The spinless Salpeter equation for a particle of mass 1 in the cut-off Coulomb potential

In the continuum in three dimensions (ħ = c = 1), H = √(p² + 1) + V(r), with V = −0.8/(r + 1). Bound the lowest level E for ℓ = 0, 1 and 2. Gaps are relative to the binding energy below 1.

Bounds are rounded outwards (lower ones down, upper ones up). Gaps and other percentages come from the printed numbers.

Two local substitutes for the root give lower bounds. One is Herbst's inequality, which in the sector ℓ is |p| ≥ C/r with C = 2Γ(ℓ/2 + 1)²/Γ(ℓ/2 + ½)². It's applied after √(p² + 1) ≥ s|p| + √(1 − s²) for any s in [0, 1]. The other uses that the square root is operator monotone: for any φ(r), 1 + p² ≥ M = 1 + φ′ + (2ℓ + 2)φ/r − φ², so H ≥ V + √M if M ≥ 0. From above, the root lies below each tangent (1 + p² + μ²)/(2μ), which gives a Schrödinger operator, and Ritz's method can take it exactly in momentum space. All bounds are proved in interval arithmetic. Brackets show the gap to the best bound on the other side.

For ℓ = 0, where the binding energy is about 0.134 (uncertified):
- With C = 2/π and s = 0.42, V + 0.42C/r ≥ −0.1424, with its minimum at r ≈ 1.4, and the mass adds about 0.9075, so E ≥ 0.765 (75%).
- φ = 0.47r/(0.5 + r) gives M = 1 + 1.41/(0.5 + r) − 0.47r/(0.5 + r)² − 0.2209r²/(0.5 + r)² and E ≥ 0.8604 (4.2%), tightest at r ≈ 2.5.
- φ = 0.73r/(0.5 + r) − 0.2315r/√(0.25 + r²) gives M = 1 − 0.6945/√(0.25 + r²) + 2.19/(0.5 + r) − 0.05359225r²/(0.25 + r²) + 0.33799r²/((0.5 + r)√(0.25 + r²)) − 0.73r/(0.5 + r)² − 0.5329r²/(0.5 + r)² + 0.2315r²/(0.25 + r²)^(3/2) and E ≥ 0.86518 (0.61%), tightest at r ≈ 3.8.
- The best φ solves a Klein–Gordon problem: a validated node count shows 1 + p² ≥ max(0.86561 − V, 0)², so E ≥ 0.86561 (0.29%).
- The nonrelativistic tangent μ = 1 adds 1 to the level of p²/2 + V, at most −0.128213, so E ≤ 0.87179 (4.6%).
- The tangent μ = 1.074 adds about 1.002549 to the level of p²/2.148 + V, at most −0.133247, so E ≤ 0.86931 (2.8%).
- The radial function e^(−0.42r) has ⟨V⟩ ≈ −0.212526 and ⟨p²⟩ = 0.1764, so Jensen's inequality would put its kinetic term below 1.084620. Its momentum density, ∝ p²/(p² + 0.1764)⁴, gives about 1.079066, so E ≤ 0.86654 (0.69%).
- Polynomials of 4, 6 and 8 terms times e^(−0.8r) give E ≤ 0.8660699, 0.8660004 and 0.8660000 (1.5 s).
So 0.86561 ≤ E ≤ 0.8660000, a gap of 0.29%. The last Ritz step gained 0.10% of that.

For ℓ = 1, where the binding energy is about 0.0581 (uncertified):
- With C = π/2 and s = 0.34, V + 0.34C/r ≥ −0.02678, with its minimum at r ≈ 4.5, and the mass adds about 0.94043, so E ≥ 0.9136 (49%).
- φ = 0.32r/(0.2 + r) gives M = 1 + 1.6/(0.2 + r) − 0.32r/(0.2 + r)² − 0.1024r²/(0.2 + r)² and E ≥ 0.9402 (3.0%), tightest at r ≈ 6.6.
- φ = 0.3337r/(0.2 + r) − 0.1473r/(1 + r²) gives M = 1 + 1.6685/(0.2 + r) − 0.7365/(1 + r²) − 0.3337r/(0.2 + r)² − 0.11135569r²/(0.2 + r)² + 0.09830802r²/((0.2 + r)(1 + r²)) + 0.27290271r²/(1 + r²)² and E ≥ 0.94183 (0.21%), tightest at r ≈ 7.5.
- The best φ gives E ≥ 0.941912 (0.064%).
- The nonrelativistic tangent μ = 1 adds 1 to the level of p²/2 + V, at most −0.0563043, so E ≤ 0.943696 (3.1%).
- The tangent μ = 1.044 adds about 1.0009272 to the level of p²/2.088 + V, at most −0.0581376, so E ≤ 0.942790 (1.5%).
- The radial function r e^(−0.31r) has ⟨V⟩ ≈ −0.1038704 and ⟨p²⟩ = 0.0961, so Jensen's inequality would put its kinetic term below 1.0469480. Its momentum density, ∝ p⁴/(p² + 0.0961)⁶, gives about 1.0458653, so E ≤ 0.941995 (0.14%).
- Polynomials of 4, 6 and 8 terms times r e^(−0.5r) give E ≤ 0.94197147, 0.94194945 and 0.94194935 (1.6 s).
So 0.941912 ≤ E ≤ 0.94194935, a gap of 0.064%. The last Ritz step gained 0.27% of that.

For ℓ = 2, where the binding energy is about 0.0304 (uncertified):
- With C = 8/π and s = 0.26, V + 0.26C/r ≥ −0.00652, with its minimum at r ≈ 10, and the mass adds about 0.96561, so E ≥ 0.9590 (35%).
- φ = 0.242r/(0.5 + r) gives M = 1 + 1.694/(0.5 + r) − 0.242r/(0.5 + r)² − 0.058564r²/(0.5 + r)² and E ≥ 0.96945 (0.48%), tightest at r ≈ 13.
- φ = 0.24473r/(0.5 + r) − 0.0466r/(4 + r²) gives M = 1 + 1.71311/(0.5 + r) − 0.3262/(4 + r²) − 0.24473r/(0.5 + r)² − 0.0598927729r²/(0.5 + r)² + 0.022808836r²/((0.5 + r)(4 + r²)) + 0.09102844r²/(4 + r²)² and E ≥ 0.9695897 (0.025%), tightest at r ≈ 9.5 and 39.
- The best φ gives E ≥ 0.9695934 (0.013%).
- The nonrelativistic tangent μ = 1 adds 1 to the level of p²/2 + V, at most −0.02984633, so E ≤ 0.9701537 (1.8%).
- The tangent μ = 1.026 adds about 1.00032943 to the level of p²/2.052 + V, at most −0.03050605, so E ≤ 0.9698234 (0.76%).
- The radial function r² e^(−0.23r) has ⟨V⟩ ≈ −0.05625712 and ⟨p²⟩ = 0.0529, so Jensen's inequality would put its kinetic term below 1.02610916. Its momentum density, ∝ p⁶/(p² + 0.0529)⁸, gives about 1.02586949, so E ≤ 0.9696124 (0.063%).
- Polynomials of 4, 6 and 8 terms times r² e^(−0.3r) give E ≤ 0.969597406, 0.969597294 and 0.969597292 (1.9 s).
So 0.9695934 ≤ E ≤ 0.969597292, a gap of 0.013%. The last Ritz step gained under 0.1% of that.

The step from ℓ = 0 to ℓ = 1 is therefore between 0.07591 and 0.07634.